Four estimates tested against bounds for hard-core bosons on a graph of six sites and nine bonds

The bonds ⟨ij⟩ are 1–2, 2–3, 2–4, 3–4, 3–5, 3–6, 4–5, 4–6, 5–6. N bosons, at most one to a site, have H = Σ [V nᵢnⱼ − t(bᵢ†bⱼ + bⱼ†bᵢ)]. On which side of the lowest eigenvalue E₀ do the usual estimates from three moments of a state φ fall?
  (a) N = 4; t = 1; V = 3; φ is built from a configuration of lowest energy
  (b) N = 4; t = 1; V = −2; φ is built from a configuration of lowest energy

Bounds are rounded outwards (lower ones down, upper ones up), while estimates and Ritz values are rounded to the nearest. Percentages come from the rounded numbers as printed.

(a) No off-diagonal element is positive, so by Perron–Frobenius some ground state is nonnegative and has every symmetry. Up to the site permutations (3 4) and (5 6), the amplitudes (with their weights) are ψ₁ on 111100 (1), ψ₂ on 111010 (4), ψ₃ on 110011 (1), ψ₄ on 101110 (2), ψ₅ on 101011 (2), ψ₆ on 011110 (2), ψ₇ on 011011 (2), ψ₈ on 001111 (1). The weight w counts the configurations that share an amplitude. H is symmetric for the squared norm Σ wψ², and ⟨H⟩ = Σ wψ(Hψ)/Σ wψ². On the amplitudes, H acts as
  (Hψ)₁ = 12ψ₁ − 4ψ₂
  (Hψ)₂ = −ψ₁ + 7ψ₂ − ψ₃ − ψ₄
  (Hψ)₃ = −4ψ₂ + 6ψ₃ − 2ψ₅
  (Hψ)₄ = −2ψ₂ + 8ψ₄ − 2ψ₅ − ψ₆
  (Hψ)₅ = −ψ₃ − 2ψ₄ + 8ψ₅ − ψ₇
  (Hψ)₆ = −ψ₄ + 14ψ₆ − 2ψ₇
  (Hψ)₇ = −ψ₅ − 2ψ₆ + 11ψ₇ − ψ₈
  (Hψ)₈ = −2ψ₇ + 18ψ₈

φ = (0, 0, 1, 0, 0, 0, 0, 0) has Hφ = (0, −1, 6, 0, −1, 0, 0, 0) and H²φ = (4, −13, 42, 4, −14, 0, 1, 0). Its means of H, H² and H³ are 6, 42, 332, so its energy is η = 6, with variance σ² = 6 and third central moment κ = 8. In the span of φ and Hφ, the Ritz values are η + y ± √(y² + σ²) with y = κ/(2σ²), here 20/3 ± √(4/9 + 6) ≈ 4.128, 9.205, and φ's squared overlap with the lower state is p = [1 + y/√(y² + σ²)]/2 ≈ 0.631.

For any positive ψ, the lowest level is a weighted average of the entry-by-entry ratios Hψ/ψ, as the overlap of ψ with that nonnegative ground state shows. So the least ratio is a lower bound (Barta), while ⟨H⟩ is an upper bound. ψ = (12, 25, 56, 22, 23, 3, 4, 1) gives Hψ = (44, 85, 190, 77, 80, 12, 14, 10), with ratios of about 3.67, 3.4, 3.39, 3.5, 3.48, 4, 3.5, 10. The least gives E₀ ≥ 95/28 ≥ 3.3928, and ⟨H⟩ = (528 + 8500 + 10640 + 3388 + 3680 + 72 + 112 + 10)/(144 + 2500 + 3136 + 968 + 1058 + 18 + 32 + 1) ≤ 3.4276.

Hence 3.3928 ≤ E₀ ≤ 3.4276, a gap of 1.4% of the trial energy's depth below the best unsymmetrized configuration (at 6). Numerically (uncertified) E₀ ≈ 3.4264, so the lower bound has 97% of the slack.

Set against that enclosure, the estimates from φ (with the Ritz values and p unrounded) are
  Weinstein, η − σ: 3.551, above E₀
  Temple, η − σ²/(β − η) with the upper Ritz value for β: 4.128, above E₀
  Davidson, which multiplies the lower Ritz value's gain on η by 2 − p: 3.438, above E₀
  connected moments, η − σ⁴/κ: 1.500, below E₀
Temple's formula has returned the lower Ritz value, an upper bound: it needs a β that is at most the second level. Weinstein's interval η ± σ always holds some level, but here not the lowest.

(b) Now
  (Hψ)₁ = −8ψ₁ − 4ψ₂
  (Hψ)₂ = −ψ₁ − 8ψ₂ − ψ₃ − ψ₄
  (Hψ)₃ = −4ψ₂ − 4ψ₃ − 2ψ₅
  (Hψ)₄ = −2ψ₂ − 7ψ₄ − 2ψ₅ − ψ₆
  (Hψ)₅ = −ψ₃ − 2ψ₄ − 7ψ₅ − ψ₇
  (Hψ)₆ = −ψ₄ − 11ψ₆ − 2ψ₇
  (Hψ)₇ = −ψ₅ − 2ψ₆ − 9ψ₇ − ψ₈
  (Hψ)₈ = −2ψ₇ − 12ψ₈

φ = (0, 0, 0, 0, 0, 0, 0, 1) has Hφ = (0, 0, 0, 0, 0, 0, −1, −12) and H²φ = (0, 0, 0, 0, 1, 2, 21, 146). Its means of H, H² and H³ are −12, 146, −1794, so η = −12, with σ² = 2 and κ = 6. The Ritz values are −21/2 ± √(9/4 + 2) ≈ −12.562, −8.438, and p ≈ 0.864.

ψ = (3, 3, 3, 8, 7, 26, 24, 41) gives Hψ = (−36, −38, −38, −102, −92, −342, −316, −540), with ratios of about −12, −12.67, −12.67, −12.75, −13.14, −13.15, −13.17, −13.17. The least gives E₀ ≥ −540/41 ≥ −13.1708, and ⟨H⟩ = (−108 − 456 − 114 − 1632 − 1288 − 17784 − 15168 − 22140)/(9 + 36 + 9 + 128 + 98 + 1352 + 1152 + 1681) ≤ −13.1444.

Hence −13.1708 ≤ E₀ ≤ −13.1444, a gap of 2.3% of the trial energy's depth below the best unsymmetrized configuration (at −12). Numerically E₀ ≈ −13.1484, so the lower bound has 85% of the slack.

Set against that enclosure, the estimates from φ (with the Ritz values and p unrounded) are
  Weinstein: −13.414, below E₀
  Temple: −12.562, above E₀
  Davidson: −12.638, above E₀
  connected moments: −12.667, above E₀